Kerr modes with pair creation on an infinite chain of linked triangles

The a are boson annihilation operators, with no limit on the numbers n = a†a. H is the sum of h over all shifts of the site numbers by multiples of 3. Enclose the ground-state energy per cell, e₀, for
  (a) h = −2a₁†a₁ + 6a₂†a₂ − 4a₃†a₃ + a₁†²a₁² + 2a₂†²a₂² + a₃†²a₃² − (4a₁a₂ + 2a₁a₃ + 3a₁² + 6a₂a₃ + 6a₂² + 4a₃a₄ + 6a₃² + h.c.)
  (b) h = −2a₁†a₁ + 4a₂†a₂ − 2a₃†a₃ + a₁†²a₁² + a₂†²a₂² + a₃†²a₃² − (2a₁a₂ + a₁a₃ + 2a₂a₃ + 8a₂² + a₃a₄ + 8a₃² + h.c.)
  (c) h = 4a₁†a₁ − 8a₂†a₂ + 4a₃†a₃ + a₁†²a₁² + a₂†²a₂² + a₃†²a₃² − (4a₁a₂ + 4a₁a₃ + 4a₂a₃ + 2a₂² + a₃a₄ + 2a₃² + h.c.)
  (d) h = 2a₁†a₁ + 3a₁†²a₁² + 3a₂†²a₂² + 3a₃†²a₃² − (3a₁a₂ + 2a₁a₃ + 6a₁² + 2a₂a₃ + 6a₂² + 4a₃a₄ + 6a₃² + h.c.)

Bounds are rounded outwards (lower ones down, upper ones up). Percentages come from the rounded numbers as printed.

(a) With |A|² = A†A, put each term that changes the n's into a square:
  (1/5)|4a₁ − 5a₂†|² = 5 + (16/5)a₁†a₁ + 5a₂†a₂ − (4a₁a₂ + h.c.)
  (1/6)|4a₁ − 3a₃†|² = 3/2 + (8/3)a₁†a₁ + (3/2)a₃†a₃ − (2a₁a₃ + h.c.)
  |3a₂ − 2a₃†|² = 4 + 9a₂†a₂ + 4a₃†a₃ − (6a₂a₃ + h.c.)
  4|a₃ − a₄†|² = 4 + 4a₃†a₃ + 4a₄†a₄ − (4a₃a₄ + h.c.)
  (1/3)|−9 + a₁²|² = 27 + (1/3)a₁†²a₁² − (3a₁² + h.c.)
  (6/5)|−5 + a₂²|² = 30 + (6/5)a₂†²a₂² − (6a₂² + h.c.)
  (1/2)|−12 + a₃²|² = 72 + (1/2)a₃†²a₃² − (6a₃² + h.c.)
Since a†²a² = n(n − 1), what is left, up to shifts, is −287/2 and a function of each whole number n:
  (2/3)n₁(n₁ − 1) − (178/15)n₁ ≥ −294/5, at n₁ = 9
  (4/5)n₂(n₂ − 1) − 8n₂ ≥ −24, at n₂ = 5
  (1/2)n₃(n₃ − 1) − (27/2)n₃ ≥ −98, at n₃ = 14
The squares are nonnegative, so adding all this gives e₀ ≥ −3243/10 = −324.3.

For an upper bound, take coherent states with α = (3, 2.5, 3.5) in every cell, which replace each a and a† by its α. Then ⟨h⟩ = −2·9 + 6·6.25 − 4·12.25 + 81 + 2·39.0625 + 150.0625 − 8·7.5 − 4·10.5 − 6·9 − 12·8.75 − 12·6.25 − 8·10.5 − 12·12.25 = −287.3125.

Hence −324.3 ≤ e₀ ≤ −287.3125, a gap of 13% of the trial energy's depth below the vacuum (at 0).

(b) Take
  (1/6)|4a₁ − 3a₂†|² = 3/2 + (8/3)a₁†a₁ + (3/2)a₂†a₂ − (2a₁a₂ + h.c.)
  (1/6)|3a₁ − 2a₃†|² = 2/3 + (3/2)a₁†a₁ + (2/3)a₃†a₃ − (a₁a₃ + h.c.)
  (1/10)|5a₂ − 4a₃†|² = 8/5 + (5/2)a₂†a₂ + (8/5)a₃†a₃ − (2a₂a₃ + h.c.)
  (1/6)|2a₃ − 3a₄†|² = 3/2 + (2/3)a₃†a₃ + (3/2)a₄†a₄ − (a₃a₄ + h.c.)
  |−8 + a₂²|² = 64 + a₂†²a₂² − (8a₂² + h.c.)
  (8/11)|−11 + a₃²|² = 88 + (8/11)a₃†²a₃² − (8a₃² + h.c.)
What is left, up to shifts, is −2359/15 and
  n₁(n₁ − 1) − (23/3)n₁ ≥ −56/3, at n₁ = 4
  nothing on site 2
  (3/11)n₃(n₃ − 1) − (74/15)n₃ ≥ −818/33, at n₃ = 10
So e₀ ≥ −200.7213.

For an upper bound, take coherent states with α = (2, 2.8, 3.2) in every cell. Then ⟨h⟩ = −2·4 + 4·7.84 − 2·10.24 + 16 + 61.4656 + 104.8576 − 4·5.6 − 2·6.4 − 4·8.96 − 16·7.84 − 2·6.4 − 16·10.24 = −187.9168.

Hence −200.7213 ≤ e₀ ≤ −187.9168, a gap of 6.8% of the trial energy's depth below the vacuum (at 0).

(c) Take
  (2/3)|3a₁ − 2a₂†|² = 8/3 + 6a₁†a₁ + (8/3)a₂†a₂ − (4a₁a₂ + h.c.)
  (1/5)|5a₁ − 4a₃†|² = 16/5 + 5a₁†a₁ + (16/5)a₃†a₃ − (4a₁a₃ + h.c.)
  (1/5)|4a₂ − 5a₃†|² = 5 + (16/5)a₂†a₂ + 5a₃†a₃ − (4a₂a₃ + h.c.)
  |a₃ − a₄†|² = 1 + a₃†a₃ + a₄†a₄ − (a₃a₄ + h.c.)
  (2/9)|−9 + a₂²|² = 18 + (2/9)a₂†²a₂² − (2a₂² + h.c.)
  (2/5)|−5 + a₃²|² = 10 + (2/5)a₃†²a₃² − (2a₃² + h.c.)
What is left, up to shifts, is −598/15 and
  n₁(n₁ − 1) − 8n₁ ≥ −20, at n₁ = 4
  (7/9)n₂(n₂ − 1) − (208/15)n₂ ≥ −344/5, at n₂ = 9
  (3/5)n₃(n₃ − 1) − (26/5)n₃ ≥ −14, at n₃ = 5
So e₀ ≥ −428/3 ≥ −142.6667.

For an upper bound, take coherent states with α = (2, 3, 2) in every cell. Then ⟨h⟩ = 4·4 − 8·9 + 4·4 + 16 + 81 + 16 − 8·6 − 8·4 − 8·6 − 4·9 − 2·4 − 4·4 = −115.

Hence −142.6667 ≤ e₀ ≤ −115, a gap of 24% of the trial energy's depth below the vacuum (at 0).

(d) Take
  3|a₁ − a₂†|² = 3 + 3a₁†a₁ + 3a₂†a₂ − (3a₁a₂ + h.c.)
  2|a₁ − a₃†|² = 2 + 2a₁†a₁ + 2a₃†a₃ − (2a₁a₃ + h.c.)
  (1/6)|4a₂ − 3a₃†|² = 3/2 + (8/3)a₂†a₂ + (3/2)a₃†a₃ − (2a₂a₃ + h.c.)
  4|a₃ − a₄†|² = 4 + 4a₃†a₃ + 4a₄†a₄ − (4a₃a₄ + h.c.)
  2|−3 + a₁²|² = 18 + 2a₁†²a₁² − (6a₁² + h.c.)
  2|−3 + a₂²|² = 18 + 2a₂†²a₂² − (6a₂² + h.c.)
  (3/7)|−7 + 2a₃²|² = 21 + (12/7)a₃†²a₃² − (6a₃² + h.c.)
What is left, up to shifts, is −135/2 and
  n₁(n₁ − 1) − 7n₁ ≥ −16, at n₁ = 4
  n₂(n₂ − 1) − (17/3)n₂ ≥ −11, at n₂ = 3
  (9/7)n₃(n₃ − 1) − (15/2)n₃ ≥ −207/14, at n₃ = 3
So e₀ ≥ −765/7 ≥ −109.2858.

For an upper bound, take coherent states with α = (1.8, 1.6, 1.8) in every cell. Then ⟨h⟩ = 2·3.24 + 3·10.4976 + 3·6.5536 + 3·10.4976 − 6·2.88 − 4·3.24 − 12·3.24 − 4·2.88 − 12·2.56 − 8·3.24 − 12·3.24 = −87.0336.

Hence −109.2858 ≤ e₀ ≤ −87.0336, a gap of 26% of the trial energy's depth below the vacuum (at 0).